Casimir bounds for spins 3/2 on a polyhedron of 12 triangles and 4 quadrilaterals

All 12 sites have spin s = 3/2. H = Σ J Sᵢ·Sⱼ over 26 bonds:
J = 3 on 1–7, 1–8, 3–4, 3–12, 4–5, 4–6, 4–11, 4–12, 5–7, 6–7, 6–11, 7–8, 7–11, 8–9, 8–10, 8–11, 9–12, 10–11, 10–12, 11–12
J = 2 on 1–2, 2–3, 2–5, 2–9, 5–6, 9–10
Bound E₀, the lowest of its 1.7×10⁷ energies, by splitting H into solvable pieces.

Bounds are rounded outwards (lower ones down, upper ones up). Gaps, the slack and its shares come from the printed numbers.

If H is a sum of pieces, E₀ is at least the sum of their lowest eigenvalues. S(A) sums the spins on the sites A, so S(A)² = Σ s(s+1) + 2Σ Sᵢ·Sⱼ. Two such spins of sizes a and b, coupled to c (written a ⊗ b → c), have S(A)·S(B) = [c(c+1) − a(a+1) − b(b+1)]/2. Images are under the 4 symmetries generated by (1 3)(4 7)(8 12) and (1 3)(4 8)(5 9)(6 10)(7 12).

Minimizing each bond, E₀ ≥ −6×2×(3/2)×(3/2 + 1) − 20×3×(3/2)×(3/2 + 1) = −270. That would need S₁₁·S(4,6,7,8,10,12) = −6×3.75 = −22.5, below its minimum −15.

A star is a site with some of its neighbours. A linear program shares the couplings among stars:
  1.5 S₁₁·S(4,6,7,8,10,12) ≥ −1.5×(3/2)×(9 + 1) = −22.5
  1.5 S₄·S(3,5,6,11,12) ≥ −1.5×(3/2)×(15/2 + 1) = −19.125; likewise S₇·S(1,5,6,8,11), S₈·S(1,7,9,10,11) and S₁₂·S(3,4,9,10,11)
  0.5 S₂·S(1,3,5,9) ≥ −0.5×(3/2)×(6 + 1) = −5.25
  0.5 S₅·S(2,4,6,7) ≥ −0.5×(3/2)×(6 + 1) = −5.25; likewise S₉·S(2,8,10,12)
  1.5 S₆·S(4,5,7,11) ≥ −1.5×(3/2)×(6 + 1) = −15.75; likewise S₁₀·S(8,9,11,12)
  1.5 S₁·S(2,7,8) ≥ −1.5×(3/2)×(9/2 + 1) = −12.375; likewise S₃·S(2,4,12)
  S₅·S(2,4,7) ≥ −(3/2)×(9/2 + 1) = −8.25; likewise S₉·S(2,8,12)
Pairs in several pieces get their full J: 1.5 + 0.5 = 2 on 1–2, 5–6; 2×1.5 = 3 on 1–7, 4–6, 4–11, 4–12, 6–11; 1 + 2×0.5 = 2 on 2–5; 1.5 + 1 + 0.5 = 3 on 4–5 (and pairs equivalent by symmetry). So E₀ ≥ −22.5 − 4×19.125 − 5.25 − 2×5.25 − 2×15.75 − 2×12.375 − 2×8.25 = −187.5. No weights do better: ⟨Sᵢ·Sⱼ⟩ = −2.25 on 1–2, 4–11, 4–12, 5–6; −3 on 1–7, 2–5, 6–11; −2.625 on 4–5, 4–6 (and images) obeys all such inequalities at this energy. But it makes S(1,7,8)² = 11.25 + 2×(−2×3 − 2.25) = −5.25, below its minimum 0.75.

Adding triangles:
  2 S₂·S(1,3,5,9) ≥ −2×(3/2)×(6 + 1) = −21
  0.5 S₄·S(3,5,6,11) ≥ −0.5×(3/2)×(6 + 1) = −5.25; likewise S₇·S(1,5,6,11), S₈·S(1,9,10,11) and S₁₂·S(3,9,10,11)
  0.5 S₁₁·S(4,7,8,12) ≥ −0.5×(3/2)×(6 + 1) = −5.25
  1.25 S(1,7,8)² ≥ 1.25×(1/2)×(3/2) = 0.9375; likewise S(3,4,12)²
  0.5 S(4,5,6)² ≥ 0.5×(1/2)×(3/2) = 0.375; likewise S(5,6,7)², S(8,9,10)² and S(9,10,12)²
  0.75 S(4,6,11)² ≥ 0.75×(1/2)×(3/2) = 0.5625; likewise S(6,7,11)², S(8,10,11)² and S(10,11,12)²
  0.25 S(4,11,12)² ≥ 0.25×(1/2)×(3/2) = 0.1875; likewise S(7,8,11)²
  1.5 S₅·S(4,7) ≥ −1.5×(3/2)×(3 + 1) = −9; likewise S₉·S(8,12)
Pairs in several pieces get their full J: 2.5 + 0.5 = 3 on 1–7, 4–12; 1.5 + 1 + 0.5 = 3 on 4–5, 4–6; 1.5 + 3×0.5 = 3 on 4–11; 2×1 = 2 on 5–6; 2×1.5 = 3 on 6–11 (and pairs equivalent by symmetry). Subtract the squares' s(s+1) terms, 24×3.75 = 90. So E₀ ≥ −21 − 4×5.25 − 5.25 + 2×0.9375 + 4×0.375 + 4×0.5625 + 2×0.1875 − 2×9 − 90 = −149.25. Bicliques such as S(4,7)·S(5,6,11) gain nothing.

Any state's mean energy bounds E₀ from above. A collinear state with 2, 4, 7, 8, 12 down frustrates 4–12, 5–6, 6–11, 7–8, 9–10, 10–11 and gives −16×6.75 − 4×4.5 + 2×4.5 + 4×6.75 = −90. In a coupled state Sᵢ acts as gᵢS(A) (projection theorem), with g = 1 at first. Joining A to B adds the energy K times the product S(A)·S(B), where K = Σ J gᵢgⱼ over the bonds between them:
  Align S(1,3,9,11) to 6: g = 1/4.
  Align S(4,7) to 3: g = 1/2.
  Align S(8,12) to 3: g = 1/2.
  S(8,12) with S₁₀, 3 ⊗ 3/2 → 5/2: product (8.75 − 12 − 3.75)/2 = −3.5, K = 2×3×(1/2) = 3, energy −10.5; g scales by (12 − 3.5)/8.75 = 34/35 and 1/35.
  S(1,3,9,11) with S(8,10,12), 6 ⊗ 5/2 → 7/2: product (15.75 − 42 − 8.75)/2 = −17.5, K = 6×3×(1/4)×(17/35) + 2×(1/35)×(1/4) + 3×(1/35)×(1/4) = 311/140, energy −38.875; g scales by (42 − 17.5)/15.75 = 14/9 and −5/9.
  S(1,3,8…12) with S₅, 7/2 ⊗ 3/2 → 5: product (30 − 15.75 − 3.75)/2 = 5.25, K = 0, energy 0; g scales by (15.75 + 5.25)/30 = 7/10 and 3/10.
  S(1,3,5,8…12) with S₂, 5 ⊗ 3/2 → 7/2: product (15.75 − 30 − 3.75)/2 = −9, K = 3×2×(49/180) + 2×(3/10) = 67/30, energy −20.1; g scales by (30 − 9)/15.75 = 4/3 and −1/3.
  S(1,2,3,5,8…12) with S₆, 7/2 ⊗ 3/2 → 4: product (20 − 15.75 − 3.75)/2 = 0.25, K = 2×(2/5) + 3×(49/135) = 17/9, energy 17/36; g scales by (15.75 + 0.25)/20 = 4/5 and 1/5.
  S(1,2,3,5,6,8…12) with S(4,7), 4 ⊗ 3 → 1: product (2 − 20 − 12)/2 = −15, K = 4×3×(196/675)×(1/2) + 2×3×(8/25)×(1/2) + 2×3×(1/5)×(1/2) + 2×3×(−136/675)×(1/2) = 607/225, energy −607/15.
So E₀ ≤ −10.5 − 38.875 − 20.1 + 17/36 − 607/15 < −109.46, with S = 1.

method | certified E₀ | relative gap to −116.53
26 bonds | ≥ −270.00 | 132%
+ 224 stars | ≥ −187.50 | 61%
+ 12 triangles | ≥ −149.25 | 28%
+ 24 bicliques | ≥ −149.25 | 28%
+ mixtures of S(A)², S(B)², S(A)·S(B) on pairs, ≤ 6 connected sites, stars or bicliques (0.3 s) | ≥ −127.25 | 9.2%
SDP, ⟨O†O⟩ ≥ 0 for O linear in the spins (25 moments, <0.1 s) | ≥ −160.66 | 38%
SDP, O quadratic (660 moments, 0.5 s) | ≥ −118.24 | 1.5%
collinear | ≤ −90.00 | 23%
coupled | ≤ −109.46 | 6.1%
matrix-product state (80 multiplets kept, S = 1, 2 s) | ≤ −116.53 | 0

Uncertified ⟨Sᵢ·Sⱼ⟩, averaged over images, in the matrix-product state (coupled state in brackets): −2.61 (−2.45) on 1–2, −2.02 (−2.15) on 1–7, −2.39 (−2.58) on 2–5, −2.45 (−2.26) on 4–5, −1.67 (−1.63) on 4–6, −1.80 (−2.15) on 4–11, 0.20 (1.51) on 4–12, 0.29 (−0.01) on 5–6, −0.60 (−0.02) on 6–11. The last split's slack, −116.53 + 149.25 = 32.72, divides among its pieces by how far their means in that state (from unrounded correlations) exceed their minima:
piece | mean | minimum | share with images
1.25 S(1,7,8)² | 4.5 | 0.9375 | 22%
0.75 S(4,6,11)² | 2.33 | 0.5625 | 22%
0.5 S(4,5,6)² | 1.8 | 0.375 | 17%
0.5 S₄·S(3,5,6,11) | −3.97 | −5.25 | 16%
1.5 S₅·S(4,7) | −7.36 | −9 | 10%
0.25 S(4,11,12)² | 1.11 | 0.1875 | 6%
0.5 S₁₁·S(4,7,8,12) | −3.6 | −5.25 | 5%
2 S₂·S(1,3,5,9) | −20.0 | −21 | 3%
Rounding makes the shares total 101%.